The lowest [3,1]D level of four electrons on a many-valley donor of charge 10: Temple's bound with correlated Gaussians

In an isotropic effective-mass model, four electrons with spin and valley labels are bound to a fixed charge Z = 10. In the continuum and in effective hartree, H = Σᵢ(pᵢ²/2 − 10/rᵢ) + Σᵢ<ⱼ 1/rᵢⱼ. The sector [3,1]D has an orbital function of Young symmetry [3,1] (three electrons can share an orbital, but not four), L = 2 and even parity, with multiplets at E₁ ≤ E₂ ≤ …. Enclose E₁.

Bounds and ranges are rounded outwards (lower ends down, upper ends up), with c and η rounded up, and ρ − U down. The tables' gaps and shares come from the printed numbers.

Without repulsion [3,1]D begins with 1s³3d at −155.56; 1s³4d at −153.125. With hydrogenic orbitals of charge ζ, the repulsion in 1s³3d [3,1]D is, in Slater integrals, 3F⁰(1s,1s) + 3F⁰(1s,3d) − G²(1s,3d)/5 = (15/8 + 5457/16384 − 81/327680)ζ ≤ 2.2079ζ. So E₁ ≤ (14/9)(ζ² − 20ζ) + 2.2079ζ, or −134.260 at ζ = 9.29. Temple's inequality needs a proved ρ ≤ E₂ above the trial energy U, and −153.125 falls 19 short of this one. Bazley's inequality 1/r₁₂ ≥ P(P r₁₂ P)⁻¹P gives solvable Hamiltonians below H, where P projects on pairs from a set of hydrogenic and compact Slater-type orbitals. All omitted orbitals of each l are lowered to the first of them (marked ≥) and feel no repulsion, so the lowest state that uses one is infinitely degenerate, and caps every bound.
orbitals | states | cap (core + omitted orbitals) | E₁ ≥ | E₂ ≥
no repulsion | – | – | −155.56 | −153.125
1s, 3d–4d | 62 | [3]S + ≥5d at −138.29 | −139.06 | −138.29
1s, 3d–4d + 2 compact | 159 | [3]S + ≥5d at −135.57 | −136.35 | −135.57
1s, 3d–4d + 5 compact | 987 | [3]S + ≥5d at −134.72 | −135.50 | −134.72
1s, 3d–5d + 5 compact | 1968 | [3]S + ≥6d at −134.11 | −135.50 | −134.28
1s, 3d–5d + 9 compact | 8452 | [3]S + ≥6d at −133.85 | −135.23 | −134.02
1s, 3d–6d + 14 compact | 37839 | [3]S + ≥7d at −133.39 | −135.12 | −133.91
We take ρ = −133.91.

Let ψ be a normalized sum of Gaussians exp(−Σ aᵢⱼ rᵢ·rⱼ) times (uₓ + iu_y)(vₓ + iv_y), with u and v linear in the rᵢ, projected on [3,1]D. Put U = ⟨H⟩, R = (H − U)ψ and σ = ‖R‖. No spectrum lies between E₁ and ρ, so ⟨(H − E₁)(H − ρ)⟩ ≥ 0, which is Temple's E₁ ≥ U − σ²/(ρ − U). Gaussians lack cusps, so it can pay to discount R at high momenta. Inserting a weight 1/(H + c) > 0 replaces σ² by (ρ + c)⟨R,(H + c)⁻¹R⟩. Split H into kinetic and potential energy, T + V. In this sector H ≥ −135.12, so a dilation gives 0.91T + V ≥ −135.12/0.91. Hence H + c ≥ 0.09(T + 40) for c = 152.1 ≥ 0.09 × 40 + 135.12/0.91. As (ρ + c)/0.09 ≤ 203, the weighted bound is E₁ ≥ U − 203η/(ρ − U), for any η ≥ ⟨R,(T + 40)⁻¹R⟩. In ball arithmetic, with gaps relative to a binding energy of about 2.72:
Gaussians | U | ρ − U | σ² | Temple | η | weighted | its gap | seconds
1 | −124.55 | not positive | 8180 | no bound | 8.94 | no bound | – | 0.1
8 | −134.540 | 0.630 | 2460 | −4040 | 0.180 | −192.6 | 2100% | 1.1
30 | −134.761 | 0.851 | 795 | −1069 | 0.0143 | −138.18 | 126% | 6.0
80 | −134.7765 | 0.866 | 249 | −423 | 0.00101 | −135.014 | 8.7% | 28
200 | −134.777544 | 0.867 | 86.2 | −234.3 | 6.97×10⁻⁵ | −134.7939 | 0.60% | 160
450 | −134.777601 | 0.867 | 21.0 | −159.0 | 1.23×10⁻⁵ | −134.78049 | 0.11% | 670

To get η, use 1/(T + 40) ≤ 2.61 Σ t·exp(−tT) over t = 0.01, 0.001, …. For three of the bases, here is ⟨R,exp(−tT)R⟩ with its rounded share of the sum. At all smaller t it's replaced by σ².
t | eight Gaussians | 80 Gaussians | 450 Gaussians
0.01 | 1.31 (19%) | 0.00490 (13%) | 5.63×10⁻⁵ (12%)
0.001 | 26.2 (38%) | 0.134 (35%) | 0.00193 (41%)
10⁻⁴ | 182 (26%) | 1.12 (29%) | 0.0131 (28%)
10⁻⁵ | 863 (13%) | 5.82 (15%) | 0.0460 (9.8%)
10⁻⁶ | – | 22.4 (5.8%) | 0.153 (3.3%)
10⁻⁷ | – | 83.0 (2.1%) | 0.539 (1.1%)
the rest | 2460 (4.0%) | 249 (0.72%) | 21.0 (5.0%)

The last bound loses 203 × 1.23×10⁻⁵/0.867 = 0.00288, where Temple's loses 21.0/0.867 = 24.2. Down the ladder the residual's effective kinetic energy σ²/η runs 910, 14000, 56000, 250000, 1.2×10⁶, 1.7×10⁶, against ⟨T⟩ ≈ 135. The earlier U lie 1.1, 1.3, 1.2, 1.1 and 0.82 times their η above the last U, whereas the bound has to allow for an error of 234η. The weighted bound first beats the comparison's −135.12 at 80 Gaussians. With ρ = −153.125, −138.29 or −135.57 there would be no bound. Choosing the share of T and c afresh, the last gap would be 1.5% with ρ = −134.72, 0.18% with ρ = −134.28, 0.12% with ρ = −134.02 and 0.079% if ρ reached −133.58, a separate upper bound on E₂.

Thus −134.78049 ≤ E₁ ≤ −134.777601, with the lower bound from the weighted column at 450 Gaussians. The [3,1]D continuum starts at the lowest [3]S level of three electrons, which a separate calculation puts in [−132.0533, −132.0532]. So E₁ is bound by 2.7243 to 2.7273. By Eckart, at most (U − E₁)/(ρ − E₁) ≤ 0.00289/0.870 ≤ 0.0034 of ψ's weight is in other levels. Uncertified, ψ has ⟨rᵢ⟩ = 0.4962, ⟨rᵢⱼ⟩ = 0.8734, ⟨1/rᵢ⟩ = 7.2259 and ⟨1/rᵢⱼ⟩ = 3.247, so ⟨V⟩ = −40 × 7.2259 + 6 × 3.247 ≈ −269.6.

The same method at other charges:
Z | ρ without repulsion | ρ with Bazley's | Gaussians | U | η | weighted
4 | −24.5 | −17.4832 | 450 | −17.3555403 | 2.81×10⁻⁶ | no bound
6 | −55.125 | −44.075 | 450 | −44.0521048 | 4.81×10⁻⁶ | no bound
18 | −496.125 | −460.82 | 450 | −465.560438 | 4.78×10⁻⁵ | −465.56663